Replacing the long-range repulsion in an 11-dot piece of the triangular lattice by a short-range lower bound

The dots, with one orbital each, lie on a triangular grid:

   1   2   3
 4   5   6   7   8
       9  10  11

The 20 nearest-neighbour bonds are 1–2–3, 4–5–6–7–8, 9–10–11, 1–4, 1–5, 2–5, 2–6, 3–6, 3–7, 5–9, 6–9, 6–10, 7–10, 7–11 and 8–11. The Hamiltonian is H = −t Σ hᵢⱼ + U Σ nᵢ↑nᵢ↓ + Σ Vᵢⱼnᵢnⱼ, where hᵢⱼ = Σσ (c†ᵢσ cⱼσ + h.c.) hops along a bond. Here t = 1 and U = 8, so energies are in units of t. The last sum has each pair of dots once. At r spacings apart, Vᵢⱼ is 3/r rounded to 0.01.

E₀ is the lowest energy of this finite extended Hubbard model with four electrons. How much of the repulsion can a short-range model keep, while staying below it as an operator?

Bounds are rounded outwards (lower ones down, upper ones up), and the uniform repulsion W is rounded down. Errors come from the printed numbers.

Up to one-body terms the repulsion is ½Σᵢⱼ Vᵢⱼnᵢnⱼ, with Vᵢᵢ = U. Its rows for inequivalent dots are:
dot 1: 8.00, 3.00, 1.50, 3.00, 3.00, 1.73, 1.13, 0.83, 1.50, 1.13, 0.87
dot 2: 3.00, 8.00, 3.00, 1.73, 3.00, 3.00, 1.73, 1.13, 1.73, 1.50, 1.13
dot 3: 1.50, 3.00, 8.00, 1.13, 1.73, 3.00, 3.00, 1.73, 1.50, 1.73, 1.50
dot 4: 3.00, 1.73, 1.13, 8.00, 3.00, 1.50, 1.00, 0.75, 1.73, 1.13, 0.83
dot 5: 3.00, 3.00, 1.73, 3.00, 8.00, 3.00, 1.50, 1.00, 3.00, 1.73, 1.13
dot 6: 1.73, 3.00, 3.00, 1.50, 3.00, 8.00, 3.00, 1.50, 3.00, 3.00, 1.73

Put xᵢ = nᵢ − ρᵢ, with ρ = (0.45, 0.34, 0.19, 0.47, 0.39, 0.32, 0.39, 0.47, 0.19, 0.34, 0.45) rounded from the symmetry-averaged density of H's numerical ground state and adjusted so that Σxᵢ = 0; all eigenvalues below are on such neutral vectors. If V − W is positive semidefinite on them, dropping ½x·(V − W)x can only lower the energy. This is Onsager's argument, and it leaves the repulsion W and a one-body potential. The simpler model's ground state, tried in the full H, also gives an upper bound. A uniform on-site W can be as large as V's least eigenvalue, 3.834, whose charge pattern is (0.11, −0.40, 0.35, −0.18, 0.41, 0.00, −0.41, 0.18, −0.35, 0.40, −0.11). With W = 3.83, the dropped term's mean in H's numerical ground state is spread over V's eigenvectors as follows.

eigenvalue v | ⟨x²⟩ along it | ½(v − 3.83)⟨x²⟩
3.834 | 0.3206 | 0.001
3.929 | 0.3332 | 0.016
4.233 | 0.3651 | 0.074
4.640 | 0.3684 | 0.149
4.660 | 0.2600 | 0.108
5.452 | 0.2888 | 0.234
5.522 | 0.3199 | 0.271
8.023 | 0.1906 | 0.400
8.034 | 0.1721 | 0.362
11.931 | 0.0813 | 0.329

A small semidefinite program then chooses, for each of two ranges, a W that is positive semidefinite on neutral vectors and makes that mean nearly least, and V − W ⪰ 0 is checked exactly after rounding. The table has one entry of each symmetry class where some W isn't 0.

dot or pair | V | W on-site | W up to one bond
1 | 8.00 | 4.58 | 6.29
2 | 8.00 | 2.94 | 5.67
3 | 8.00 | 4.37 | 5.68
4 | 8.00 | 4.63 | 5.99
5 | 8.00 | 3.71 | 5.50
6 | 8.00 | 4.09 | 5.50
1–2 | 3.00 | 0 | 1.17
1–4 | 3.00 | 0 | 1.36
1–5 | 3.00 | 0 | 1.09
2–3 | 3.00 | 0 | 1.06
2–5 | 3.00 | 0 | 0.83
2–6 | 3.00 | 0 | 0.89
3–6 | 3.00 | 0 | 0.89
3–7 | 3.00 | 0 | 0.92
4–5 | 3.00 | 0 | 1.04
5–6 | 3.00 | 0 | 0.85

Each interacting model's energy is certified by Cholesky factorization in every spin sector, in about 0.8 s. The best determinant found, which breaks spin symmetry with |n↑ − n↓| up to 0.46, gives −0.068, which is 0.774 above the last row's upper bound. Errors are measured from that bound, as shares of this correlation energy.

W | largest eigenvalue of V − W | dropped term's mean in H's state | Σ⟨nᵢ↑nᵢ↓⟩ in the simpler model | E₀ ≥ | E₀ ≤ | lower bound's error
none (Hartree) | 11.93 | 7.114 | 0.37 | −8.750 | 0.486 | 1022%
uniform on-site | 8.10 | 1.944 | 0.17 | −2.950 | −0.627 | 272%
on-site | 7.82 | 1.646 | 0.17 | −2.647 | −0.630 | 233%
up to one bond | 3.27 | 0.452 | 0.13 | −1.309 | −0.825 | 60%
all of V | 0.00 | 0.000 | 0.13 | −0.843 | −0.842 | –

Cutting V off in the fluctuations x, while keeping the one-body potential, isn't safe. Taking U alone or U and the bonds' Vᵢⱼ as W leaves least eigenvalues of −4.17 and −4.27 in V − W, and gives energies of about 2.645 and −0.621, both above E₀.